A two-dimensional donor in a 135° sector: hypervirial bounds

In effective atomic units, H = −½∇² − 1/r acts in the 2D continuum region r < 4, 0 < φ < 3π/4, with ψ = 0 at r = 4 and ψ = 0 on the flat part of the boundary. The wave function is regular at r = 0. Use moments of the density to locate E, the lowest level with the angular factor sin(4φ/3), and its force on the wall at r = R = 4, meaning −∂E/∂R at fixed potential. Levels are counted within that sector.

Bounds, including intermediate ones, are rounded outwards (lower ones down, upper ones up), and the e at which the search starts is rounded down. Gaps come from the printed numbers.

With r = 4x and e = 32E, u = √r × (radial function) obeys −u″ + Qu = eu, where Q = (55/36)/x² − 8/x. Let ∫u² dx = 1 and w = u′(1)². For g(0) = 0, the commutator with g∂ + ∂g gives ⟨Dg⟩ = g(1)w, where Dg = ½g‴ + 2(e − Q)g′ − Q′g. So
  g = x: w = 2e + 8⟨1/x⟩
  g = x²: w = 4e⟨x⟩ − (55/18)⟨1/x⟩ + 24
  g = x³: w = 6e⟨x²⟩ − 28/9 + 40⟨x⟩
  g = x⁴: w = 8e⟨x³⟩ + (17/6)⟨x⟩ + 56⟨x²⟩
  g = x⁵: w = 10e⟨x⁴⟩ + (160/9)⟨x²⟩ + 72⟨x³⟩
  g = x⁶: w = 12e⟨x⁵⟩ + (805/18)⟨x³⟩ + 88⟨x⁴⟩
  g = x⁷: w = 14e⟨x⁶⟩ + (260/3)⟨x⁴⟩ + 104⟨x⁵⟩
If Dg > 0 inside and g(1) ≤ 0, the two sides have opposite signs, so no level has that e. Dg is linear in e, so checking two energies excludes all between. The windows below are placed knowing the levels, from local-energy bounds.

Removing the wall at r = 4 lowers every level, to the Coulomb level n = 4/3 + 1/2 = 11/6, so E ≥ −1²/(2·(11/6)²) ≥ −0.1488. The search therefore starts at e = −5.

g = 26x + 68x² − 894x³ + 1821x⁴ − 1423x⁵ + 402x⁶ has g(1) = 0 and
  x·Dg = e(52x + 272x² − 5364x³ + 14568x⁴ − 14230x⁵ + 4824x⁶) + 2/9 + (13240/3)x − (61201/2)x² + (690104/9)x³ − (253433/3)x⁴ + 35376x⁵.
At e = −5 that is 2/9 + (12460/3)x − (63921/2)x² + (931484/9)x³ − (471953/3)x⁴ + 106526x⁵ − 24120x⁶, which stays above 0.22 on 0 < x < 1, coming closest near x = 0.
At e = −1 that is 2/9 + (13084/3)x − (61745/2)x² + (738380/9)x³ − (297137/3)x⁴ + 49606x⁵ − 4824x⁶, which stays above 0.22 on 0 < x < 1, coming closest near x = 0.
This excludes −5 ≤ e ≤ −1.

g = x + 2x² + 23x³ − 134x⁴ + 227x⁵ − 162x⁶ + 43x⁷ has g(1) = 0 and
  x·Dg = e(2x + 8x² + 138x³ − 1072x⁴ + 2270x⁵ − 1944x⁶ + 602x⁷) + 17/9 − (212/9)x + (1621/3)x² − (31216/9)x³ + 9099x⁴ − (31588/3)x⁵ + 4472x⁶.
At e = −1 that is 17/9 − (230/9)x + (1597/3)x² − (32458/9)x³ + 10171x⁴ − (38398/3)x⁵ + 6416x⁶ − 602x⁷, which stays above 0.33 on 0 < x < 1, coming closest near x = 0.35.
At e = 0.5 that is 17/9 − (203/9)x + (1633/3)x² − (30595/9)x³ + 8563x⁴ − (28183/3)x⁵ + 3500x⁶ + 301x⁷, which stays above 0.14 on 0 < x < 1, coming closest near x = 0.43.
This excludes −1 ≤ e ≤ 0.5.

g = x + x² − 127x³ + 560x⁴ − 929x⁵ + 674x⁶ − 180x⁷ has g(1) = 0 and
  x·Dg = e(2x + 4x² − 762x³ + 4480x⁴ − 9290x⁵ + 8088x⁶ − 2520x⁷) + 89/18 + (3772/9)x − (10480/3)x² + (133600/9)x³ − (330707/9)x⁴ + 43712x⁵ − 18720x⁶.
At e = 11 that is 89/18 + (3970/9)x − (10348/3)x² + (58162/9)x³ + (112813/9)x⁴ − 58478x⁵ + 70248x⁶ − 27720x⁷, which stays above 0.58 on 0 < x < 1, coming closest near x = 0.65.
At e = 17 that is 89/18 + (4078/9)x − (10276/3)x² + (17014/9)x³ + (354733/9)x⁴ − 114218x⁵ + 118776x⁶ − 42840x⁷, which stays above 1.8 on 0 < x < 1, coming closest near x = 0.27.
This excludes 11 ≤ e ≤ 17.

Local-energy bounds show that the lowest level is the only one between e = 0.5 and 11, with the next Δ ≈ 34.1 higher. For each degree of g, linear programs extend chains of excluded windows inwards from those two values until the steps become small, each aimed part of the way to the known level and checked exactly. On what is left, any g with g(1) = 1 puts w between the extremes of Dg.
degree | new windows | e ≥ | e ≤ | gap/Δ | w ≥ | w ≤ | seconds
4 | 0 | 0 | 11 | 0.32 | 18 | 41 | 0.06
6 | 0 | 0 | 11 | 0.32 | 18 | 41 | 0.08
8 | 15 | 1.90 | 2.15 | 0.0073 | 21.30 | 21.81 | 0.4
10 | 21 | 2.0121 | 2.0148 | 7.9e-5 | 21.5338 | 21.5393 | 0.6
The best of these give 0.062878 ≤ E ≤ 0.062963, and the force w/(2R³) = w/128 lies between 0.168232 and 0.168276.

The eigenfunction has e ≈ 2.01, ⟨1/x⟩ ≈ 2.189, ⟨x⟩ ≈ 0.5245 and ⟨x²⟩ ≈ 0.3036 (uncertified), so the first relation reads w ≈ 4.02 + 17.51 ≈ 21.5.